Bound states of a waveguide junction with four leads

· · · · · A · · ·
· · ← B · C · D ·
· · · E F G H I J
· ← K L M N · O ·
· · P · · · · · ·
· Q R → · · · · ·
← S · · · · · · ·

The lettered columns are 3, 2, 3, 2, 3, 3, 3 and 2 wide, and the rows, from the top, 3, 3, 2, 2, 3, 3 and 2 high. Each arrow continues its row or column to infinity. With hard walls, bound the eigenvalues λₙ of −∇² below the continuum.

Bounds are rounded outwards (lower ones down, upper ones up). Gaps and binding energies come from the printed numbers.

The leads are 2 and 3 wide, so the continuum's edge is π²/9 = 1.096623. Hersch's method gives each shared border its own number p, and adds p∫ψ² over that border to the energy on one side and −p∫ψ² on the other, which changes nothing in total. Each piece then separates into intervals with these Robin coefficients at their ends (∞ at walls), and λ₁ is at least the lowest piece's level. The table gives each interval's two coefficients and its ground state, with rounded constants and coordinates measured within the piece, and adds up the exact levels, each rounded down.

piece | x ends: ground state | y ends: ground state | level ≥
A | (∞, ∞): sin(πx/3) | (−0.73, ∞): sinh(0.710(3−y)) | 1.096 − 0.504 = 0.592
B | (0.71, ∞): sin(0.772(3−x)) | (−0.34, ∞): sinh(0.0818(3−y)) | 0.595 − 0.007 = 0.588
C | (∞, ∞): sin(πx/3) | (−0.71, 0.73): sinh(0.710(3−y) + 2.1) | 1.096 − 0.504 = 0.592
D | (∞, ∞): sin(πx/3) | (−0.73, ∞): sinh(0.710(3−y)) | 1.096 − 0.504 = 0.592
E | (∞, 0.2): sin(0.627x) | (0.1, 0.34): cos(0.440y − 0.22) | 0.392 + 0.193 = 0.585
F | (−0.2, −0.1): cosh(0.401(2−x) − 0.25) | (0.14, ∞): sin(0.866(2−y)) | −0.161 + 0.749 = 0.588
G | (0.1, 1.37): sin(0.480(3−x) + 0.34) | (0.2, 0.71): cos(0.597y − 0.32) | 0.230 + 0.356 = 0.586
H | (−1.37, 0.28): cosh(1.37(3−x) + 0.21) | (∞, ∞): sin(πy/2) | −1.879 + 2.467 = 0.588
I | (−0.28, 1.38): sinh(0.0971(3−x) + 0.070) | (0.8, 0.73): cos(0.777y − 0.80) | −0.010 + 0.603 = 0.593
J | (−1.38, ∞): sinh(1.37(2−x)) | (∞, ∞): sin(πy/2) | −1.873 + 2.467 = 0.594
K | (1.37, −0.94): sinh(0.931x + 0.83) | (1.37, ∞): sin(1.21(2−y)) | −0.868 + 1.462 = 0.594
L | (0.94, −0.13): sin(0.283x + 0.29) | (∞, −0.1): sin(0.716y) | 0.079 + 0.512 = 0.591
M | (0.13, 0.12): cos(0.346x − 0.36) | (∞, −0.14): sin(0.685y) | 0.119 + 0.468 = 0.587
N | (−0.12, ∞): sin(0.434(3−x)) | (∞, −0.2): sin(0.632y) | 0.188 + 0.399 = 0.587
O | (∞, ∞): sin(πx/3) | (∞, −0.8): sinh(0.713y) | 1.096 − 0.508 = 0.588
P | (∞, ∞): sin(πx/2) | (0.13, −1.37): cosh(1.37y + 0.095) | 2.467 − 1.879 = 0.588
Q | (∞, −0.3): sin(0.181x) | (0.59, ∞): sin(0.747(3−y)) | 0.032 + 0.557 = 0.589
R | (0.3, 0.71): cos(0.639x − 0.44) | (∞, −0.13): sin(0.425y) | 0.407 + 0.180 = 0.587
S | (1.37, ∞): sin(0.860(3−x)) | (∞, −0.59): sinh(0.374y) | 0.740 − 0.140 = 0.600

The leads at K and S, with p = −1.37, have π²/4 − 1.37² ≥ 0.590 and the leads at B and R, with p = −0.71, have π²/9 − 0.71² ≥ 0.592. So λ₁ ≥ 0.585.

Cutting off a lead 1.5 widths down with a Robin wall of coefficient κ leaves a tail that costs at least its threshold minus κ². So λₙ is at least the smaller of that and the cut region's n-th level, which finite elements bound by Lehmann–Goerisch. The same functions, with tails that decay at the rate κ, give upper bounds. Binding is the edge minus the upper bound.

n | widest lead's κ | lower | upper | binding/edge | gap/binding
1 | 0.6655 | 0.653504 | 0.653515 | 40.4% | 0.0025%
2 | 0.4431 | 0.900190 | 0.900212 | 17.9% | 0.011%
3 | 0.3502 | 0.973830 | 0.973877 | 11.2% | 0.038%
4 | 0.2675 | 1.02489 | 1.02501 | 6.53% | 0.17%

Neumann cuts 0.5 widths down the leads (Robin ones in narrower leads) leave level 5 at or above 1.100, so exactly four levels lie below the edge. The maps give the trial probabilities in percent (uncertified), with the sign of ψ, or ± where both signs matter.

n = 1, with under 1% in the leads:
 ·  ·  ·  · <1  ·  ·  ·
 ·  ·  3  ·  3  · <1  ·
 ·  · 17 19 20 <1 <1 <1
 · <1 11 16 11  · <1  ·
 · <1  ·  ·  ·  ·  ·  ·
<1 <1  ·  ·  ·  ·  ·  ·
<1  ·  ·  ·  ·  ·  ·  ·

n = 2, with 4% in the leads:
  ·   ·   ·   ·  <1   ·   ·   ·
  ·   · −16   ·  +8   ·  <1   ·
  ·   · −23  ±3 +25  +1  <1  <1
  ·  <1 −10  ±1  +9   ·  <1   ·
  ·  <1   ·   ·   ·   ·   ·   ·
 <1  <1   ·   ·   ·   ·   ·   ·
 <1   ·   ·   ·   ·   ·   ·   ·

n = 3, with 16% in the leads:
  ·   ·   ·   ·  <1   ·   ·   ·
  ·   ·  <1   ·  <1   ·  <1   ·
  ·   ·  <1  <1  <1  <1  <1  <1
  ·  <1  <1  <1  <1   ·  <1   ·
  ·  +1   ·   ·   ·   ·   ·   ·
+41 +35   ·   ·   ·   ·   ·   ·
 +7   ·   ·   ·   ·   ·   ·   ·

n = 4, with under 1% in the leads:
  ·   ·   ·   ·  <1   ·   ·   ·
  ·   ·  <1   ·  <1   · +22   ·
  ·   ·  <1  <1  <1  +2 +62  +2
  ·  <1  <1  <1  <1   · +12   ·
  ·  <1   ·   ·   ·   ·   ·   ·
 <1  <1   ·   ·   ·   ·   ·   ·
 <1   ·   ·   ·   ·   ·   ·   ·